Bounds on the lowest ²Σ⁺ and ⁴Σ⁺ levels of BeLiHe⁶⁺ (line with spacings R and 3R/2, R = 0.8 bohr)

Three electrons move in the continuum around fixed nuclei: Be, He and Li lie on a line in that order, with spacings R and 3R/2, where R = 0.8. In atomic units Ĥ = h₁ + h₂ + h₃ + 1/r₁₂ + 1/r₁₃ + 1/r₂₃, with h = −∇²/2 − 4/r_Be − 2/r_He − 3/r_Li. Energies omit the nuclear repulsion, 8/0.8 + 6/1.2 + 12/2 = 21. The point group is C∞v, of whose rotations about the z axis only multiples of 45° are used to sort the states. In each of the sectors ²Σ⁺ (totally symmetric) and ⁴Σ⁺, the levels are E₀ ≤ E₁ ≤ …, with each multiplet counted once. Enclose E₀.

Bounds are rounded outwards (lower ones and ρ down, upper ones up). Percentage gaps come from the printed numbers.

The simplest bound unites the centres. With the hydrogen-like g_A = −∇²/2 − 9/r_A, h = (4/9)g_Be + (2/9)g_He + (1/3)g_Li, so dropping the repulsion and filling each g's shells gives at least −91.125 for doublets (1s² 2s) and −60.75 for quartets (1s 2s 2p). The states of h below −1.97 are counted by the eigenvalues above 1 of its Birman–Schwinger kernel. Expanding that in 1950 Sturmians, with a bound on the rest, shows that eigenvalue number 29 is at most 0.979, so there are only 28: 10×σ + 5×π + 3×δ + φ. Gaussian orbitals |i⟩ approximate those, and 3×π + 5×σ + δ more allow for correlation. Bounds on their residuals prove h ≥ Σ eᵢ|i⟩⟨i| − 1.97(1 − P), where P projects on all 41. These are the main ones used below, with their radius about the centre of charge, their mean inverse distance from each kind of centre (which shows where they sit) and their e:

orbital | √⟨r²⟩ | ⟨1/r_Be⟩ | ⟨1/r_He⟩ | ⟨1/r_Li⟩ | e
1σ | 0.876 | 3.83 | 1.45 | 0.53 | −12.174
2σ | 1.02 | 0.87 | 1.45 | 2.16 | −8.589
3σ | 0.996 | 1.22 | 1.89 | 1.75 | −7.307
1π | 1.14 | 1.10 | 1.10 | 0.62 | −5.478
4σ | 1.6 | 1.07 | 0.83 | 0.50 | −4.588
5σ | 1.8 | 0.72 | 0.79 | 0.71 | −3.776
6σ | 1.5 | 0.92 | 0.93 | 1.00 | −3.517
1δ | 1.7 | 0.64 | 0.69 | 0.53 | −3.321
1φ | 2.5 | 0.44 | 0.46 | 0.41 | −2.176

Without repulsion a configuration has its bare energy, the sum of its e. Bazley's projection restores part of the repulsion: by Cauchy–Schwarz, 1/r₁₂ is at least the operator that is (Q r₁₂ Q)⁻¹ on a set Q of orbital pairs and 0 elsewhere. One use of it is to split Ĥ into pairs, as half the sum of hᵢ + hⱼ + 2/rᵢⱼ. Each term is then above −19.466 (³Σ⁺) as a triplet and −20.467 (¹Σ⁺) as a singlet. That gives (3/4)(−19.466 − 20.467) ≥ −29.950 for doublets, which have on average 3/2 pairs of each kind, and (3/2)(−19.466) ≥ −29.199 for quartets, whose three pairs are all triplets. With the three projected repulsions kept together, a state with an electron outside P is only known to lie above the other two electrons' bound plus that electron's −1.97. That is a ceiling on the bounds, at −22.293 − 1.97 = −24.263 for doublets and −20.082 − 1.97 = −22.052 for quartets. With all pairs in Q, the sectors with the lowest bounds are:

sector | lowest configuration | bare | configurations | E₀ ≥
²Σ⁺ | (1σ)² 2σ | −12.174 − 12.174 − 8.589 = −32.937 | 2659 | −29.531
²Π | (1σ)² 1π | −12.174 − 12.174 − 5.478 = −29.826 | 3768 | −25.993
²Δ | (1σ)² 1δ | −12.174 − 12.174 − 3.321 = −27.669 | 2847 | −24.463
²Φ | (1σ)² 1φ | −12.174 − 12.174 − 2.176 = −26.524 | 1962 | ceiling
⁴Σ⁺ | 1σ 2σ 3σ | −12.174 − 8.589 − 7.307 = −28.070 | 1109 | −25.674
⁴Π | 1σ 2σ 1π | −12.174 − 8.589 − 5.478 = −26.241 | 1780 | −23.966
⁴Δ | 1σ 2σ 1δ | −12.174 − 8.589 − 3.321 = −24.084 | 1312 | −22.285
⁴Σ⁻ | 1σ (1π)² | −12.174 − 5.478 − 5.478 = −23.130 | 849 | ceiling
⁴Φ | 1σ 2σ 1φ | −12.174 − 8.589 − 2.176 = −22.939 | 905 | ceiling

The next bare energies in ²Σ⁺ are (1σ)² 3σ at −31.655, 1σ (2σ)² at −29.352 and (1σ)² 4σ at −28.936. The next bare energies in ⁴Σ⁺ are 1σ 2σ 4σ at −25.351, 1σ 2σ 5σ at −24.539 and 1σ 2σ 6σ at −24.280. With Q limited to pairs of the lowest orbitals (29 s in all), the ceiling and the first two levels' bounds are:

orbitals | ²Σ⁺ ceiling | E₀ ≥ | E₁ ≥ | ⁴Σ⁺ ceiling | E₀ ≥ | E₁ ≥
2 | −24.550 | −29.888 | −29.883 | −22.106 | −27.444 | −24.725
3 | −24.510 | −29.814 | −28.015 | −22.070 | −25.867 | −24.689
5 | −24.504 | −29.807 | −28.007 | −22.070 | −25.867 | −24.689
8 | −24.468 | −29.769 | −27.958 | −22.067 | −25.850 | −23.874
12 | −24.448 | −29.739 | −27.875 | −22.062 | −25.781 | −23.432
18 | −24.436 | −29.726 | −27.851 | −22.062 | −25.769 | −23.407
28 | −24.428 | −29.715 | −27.829 | −22.060 | −25.755 | −23.401
34 | −24.399 | −29.684 | −27.774 | −22.058 | −25.730 | −23.378
41 | −24.263 | −29.531 | −27.560 | −22.052 | −25.674 | −23.347

For a normalized ψ of K symmetrized correlated Gaussians, λ = ⟨Ĥ⟩ is an upper bound and r = (Ĥ − λ)ψ is the residual. If λ < ρ ≤ E₁, then (Ĥ − E₀)(Ĥ − ρ) ≥ 0, which gives Temple's E₀ ≥ λ − ‖r‖²/(ρ − λ). Even with half its kinetic energy, h is certified to stay above −23. So with T the electrons' kinetic energy and any s > 0, Ĥ + c ≥ (T + s)/2 for c = 69 + s/2. Dividing the product by Ĥ + c discounts the residual's short wavelengths, and gives the weighted bound E₀ ≥ λ − μ(ρ + c)/(ρ − λ) for a certified μ ≥ 2⟨r|(T + s)⁻¹|r⟩. Both norms are rounded up far enough to cover the rounding of λ.

²Σ⁺ has ρ = −27.56, s = 20 and c = 79:

K | λ | ‖r‖² | μ | Temple's bound | weighted bound | seconds
4 | −28.815 | 106 | 0.595 | −113.3 | −53.203 | 0.1
8 | −29.103 | 85.2 | 0.302 | −84.4 | −39.171 | 0.3
16 | −29.251 | 67.0 | 0.139 | −68.9 | −33.480 | 0.7
32 | −29.313 | 37.8 | 0.0453 | −50.9 | −30.643 | 2.0
64 | −29.331 | 22.0 | 0.0129 | −41.8 | −29.706 | 7.5
128 | −29.3371 | 11.7 | 0.00293 | −35.93 | −29.4220 | 26
256 | −29.3382 | 5.46 | 0.000584 | −32.41 | −29.3551 | 100

In the last row ρ − λ = 1.7782, so the weighted bound subtracts 0.000584·51.44/1.7782 ≤ 0.0169.

⁴Σ⁺ has ρ = −23.347, s = 20 and c = 79:

K | λ | ‖r‖² | μ | Temple's bound | weighted bound | seconds
4 | −25.064 | 112 | 0.783 | −90.3 | −50.444 | 0.1
8 | −25.385 | 78.7 | 0.349 | −64.1 | −34.916 | 0.3
16 | −25.538 | 54.7 | 0.124 | −50.6 | −28.688 | 0.8
32 | −25.602 | 32.0 | 0.0423 | −39.8 | −26.646 | 2.0
64 | −25.620 | 17.5 | 0.0132 | −33.32 | −25.944 | 7.0
128 | −25.6258 | 9.92 | 0.00283 | −29.98 | −25.6950 | 25
256 | −25.6269 | 5.13 | 0.000556 | −27.88 | −25.6405 | 100

In the last row ρ − λ = 2.2799, so the weighted bound subtracts 0.000556·55.653/2.2799 ≤ 0.0136.

Here are the lower bounds together. In brackets is each one's gap to the best upper bound, relative to the ionization energy (the ion's ground energy, from a separate trial function, less this level's upper bound: −22.123 + 29.338 = 7.215 for ²Σ⁺) and the mean electron repulsion (2.385 for ⁴Σ⁺).

method | ²Σ⁺ | ⁴Σ⁺
united centres | −91.125 (856%) | −60.75 (1473%)
bare | −32.937 (50%) | −28.070 (102%)
pairs | −29.950 (8.5%) | −29.199 (150%)
Bazley, 41 orbitals | −29.531 (2.7%) | −25.674 (2.0%)
Temple | −32.41 (43%) | −27.88 (94%)
weighted | −29.3551 (0.23%) | −25.6405 (0.57%)
E₀ ∈ | [−29.3551, −29.3382] | [−25.6405, −25.6269]

⁴Σ⁺ − ²Σ⁺ is in [3.6977, 3.7282], and the first row whose bound on ⁴Σ⁺ proves that order is "bare". Adding 21 for the centres puts ²Σ⁺ above −8.356, at least 9.741 above separated ground-state Be²⁺ + Li²⁺ + He²⁺ (at most −(4 − 5/16)² − 9/2 ≤ −18.097, by a screened 1s² trial function). Adding 21 for the centres puts ⁴Σ⁺ above −4.641, at least 9.859 above separated ground-state Be³⁺ + Li²⁺ + He⁺ (−8 − 9/2 − 2 = −14.5). The lowest doublet is ²Σ⁺, as the same methods give ²Π ≥ −25.993, ²Δ ≥ −24.463 and at least −24.263 in every other sector. The lowest quartet is ⁴Σ⁺, as the same methods give ⁴Π ≥ −23.966, ⁴Δ ≥ −22.285 and at least −22.052 in every other sector. The last trial functions have these means, which are not bounds (Σ runs over the electrons or their pairs, and equivalent centres are averaged):

state | kinetic energy | r₁₂ | Σ1/rᵢⱼ | Σ1/r_Be | Σ1/r_He | Σ1/r_Li
²Σ⁺ | 17.575 | 1.43 | 3.317 | 7.680 | 3.973 | 3.855
⁴Σ⁺ | 17.915 | 1.51 | 2.385 | 5.827 | 4.645 | 4.443